A sum of squares for a Heisenberg magnet on a graph of six sites and nine bonds

Site i has spin sᵢ and spin vector Sᵢ (ħ = 1). Enclose the lowest eigenvalue E₀ of
  (a) H = 3S₁·S₂ − S₁·S₃ − S₂·S₄ − S₃·S₄ − S₃·S₅ − S₃·S₆ − S₄·S₅ − S₄·S₆ + S₅·S₆, with all spins 1/2
  (b) H = 4S₁·S₂ + 3S₁·S₃ + 3S₂·S₄ + 4S₃·S₄ + S₃·S₅ + S₃·S₆ + S₄·S₅ + S₄·S₆ + 4S₅·S₆, with all spins 1/2

Bounds are rounded outwards (lower ones down, upper ones up). Percentages come from the rounded numbers as printed.

(a) The aim is to write the energy as a constant plus squares A†A, whose means cannot be negative. Write [i j] for 4Sᵢ·Sⱼ. For spins ½, [i j]² = 3 − 2[i j] and [i j][j k] + [j k][i j] = 2[i k]. H is unchanged by the site permutations (5 6) and (1 2)(3 4). Average the ground state over the group that these generate, and write ≃ between operators that then have equal means. Let K = 4H ≃ 3[1 2] − 2[1 3] − [3 4] − 4[3 5] + [5 6], and take
  A₁ = 14 + 4[1 2] − [1 4] + 2[2 3] − 3[2 4] − [3 4]
    A₁² = 289 + 86[1 2] − 54[1 4] + 54[2 3] − 114[2 4] − 42[3 4] + 18[1 3] − 8[1 2][3 4] − 4[1 4][2 3] ≃ 289 + 86[1 2] − 96[1 3] − 42[3 4] − 8[1 2][3 4] − 4[1 4][2 3]
  A₂ = 3 − 2[4 5] − 2[4 6] + [5 6]
    A₂² = 36 − 24[4 5] − 24[4 6] + 12[5 6] ≃ 36 − 48[3 5] + 12[5 6]
Let W = A₁² + 4A₂², and compare it with the energy term by term:
operator | coefficient in W | in 48K
[1 2] | 86 | 144
[1 3] | −96 | −96
[3 4] | −42 | −48
[3 5] | 4·(−48) = −192 | −192
[5 6] | 4·12 = 48 | 48
[1 2][3 4] | −8 | 0
[1 4][2 3] | −4 | 0
1 | 289 + 4·36 = 433 | 0
So 48K ≃ W − 433 + 58[1 2] − 6[3 4] + 8[1 2][3 4] + 4[1 4][2 3]. As ⟨W⟩ ≥ 0 and each bracket is −3 or 1, 4E₀ ≥ (−433 − 174 − 6 − 24 − 12)/48 = −649/48 ≥ −13.5209.

For an upper bound, take the state with
  the singlet S₁·S₂ = −3/4
  S₃ᶻ = S₄ᶻ = S₅ᶻ = S₆ᶻ = 1/2
A bond between separate factors of the state gives ⟨Sᵢᶻ⟩⟨Sⱼᶻ⟩. This gives ⟨H⟩ = 3·(−3/4) − (1/2)·(1/2) − (1/2)·(1/2) − (1/2)·(1/2) − (1/2)·(1/2) − (1/2)·(1/2) + (1/2)·(1/2) = −13/4 = −3.25.

Hence −3.3803 ≤ E₀ ≤ −3.25, a gap of 4.0% of the trial energy's depth below the spectrum's mean (at 0). Numerically (uncertified) E₀ ≈ −3.3116, so the lower bound has 53% of the slack.

(b) Average as before. Let K = 4H ≃ 4[1 2] + 6[1 3] + 4[3 4] + 4[3 5] + 4[5 6], and take
  A₁ = 10 + 3[1 4] + 3[2 4] + 3[3 4] + [4 5] + [4 6]
    A₁² = 187 + 42[1 4] + 42[2 4] + 42[3 4] + 18[4 5] + 18[4 6] + 18[1 2] + 18[1 3] + 6[1 5] + 6[1 6] + 18[2 3] + 6[2 5] + 6[2 6] + 6[3 5] + 6[3 6] + 2[5 6] ≃ 187 + 60[1 4] + 60[1 3] + 42[3 4] + 48[3 5] + 18[1 2] + 24[1 5] + 2[5 6]
  A₂ = 10[1 4] + 4[2 4] + 2[3 4] − [4 5] − 2[4 6]
    A₂² = 375 − 200[1 4] + 80[1 2] + 40[1 3] − 20[1 5] − 40[1 6] − 32[2 4] + 16[2 3] − 8[2 5] − 16[2 6] − 8[3 4] − 4[3 5] − 8[3 6] − 2[4 5] + 4[5 6] − 8[4 6] ≃ 375 − 184[1 4] + 80[1 2] + 8[1 3] − 84[1 5] − 8[3 4] − 22[3 5] + 4[5 6]
Let W = 7A₁² + 2A₂²:
operator | in W | in 72K
[1 2] | 7·18 + 2·80 = 286 | 288
[1 3] | 7·60 + 2·8 = 436 | 432
[3 4] | 7·42 + 2·(−8) = 278 | 288
[3 5] | 7·48 + 2·(−22) = 292 | 288
[5 6] | 7·2 + 2·4 = 22 | 288
[1 4] | 7·60 + 2·(−184) = 52 | 0
[1 5] | 7·24 + 2·(−84) = 0 | 0
1 | 7·187 + 2·375 = 2059 | 0
So 72K ≃ W − 2059 + 2[1 2] − 4[1 3] + 10[3 4] − 4[3 5] + 266[5 6] − 52[1 4]. Thus 4E₀ ≥ (−2059 − 6 − 4 − 30 − 4 − 798 − 52)/72 = −2953/72 ≥ −41.0139.

For an upper bound, take 3a + 2b, where a = (1,2)(3,4)(5,6), b = (1,3)(2,4)(5,6) are products of singlets (↑↓ − ↓↑)/√2. Between two of them, Sᵢ·Sⱼ is −3/4 or 3/4 times the overlap if their bonds link i to j in an odd or even number of steps, and otherwise 0. So
  ⟨a|H|a⟩ = (3/4)(−4 − 4 − 4) = −9
  ⟨a|b⟩ = 1/2, ⟨a|H|b⟩ = (3/8)(−4 − 3 − 3 − 4 − 4) = −27/4
  ⟨b|H|b⟩ = (3/4)(−3 − 3 − 4) = −15/2
and ⟨H⟩ = [9·(−9) + 12·(−27/4) + 4·(−15/2)]/[9 + 12·(1/2) + 4] = −192/19 ≤ −10.1052.

Hence −10.2535 ≤ E₀ ≤ −10.1052, a gap of 1.5% of the trial energy's depth below the spectrum's mean (at 0). Numerically E₀ ≈ −10.1056, so the lower bound has over 99% of the slack.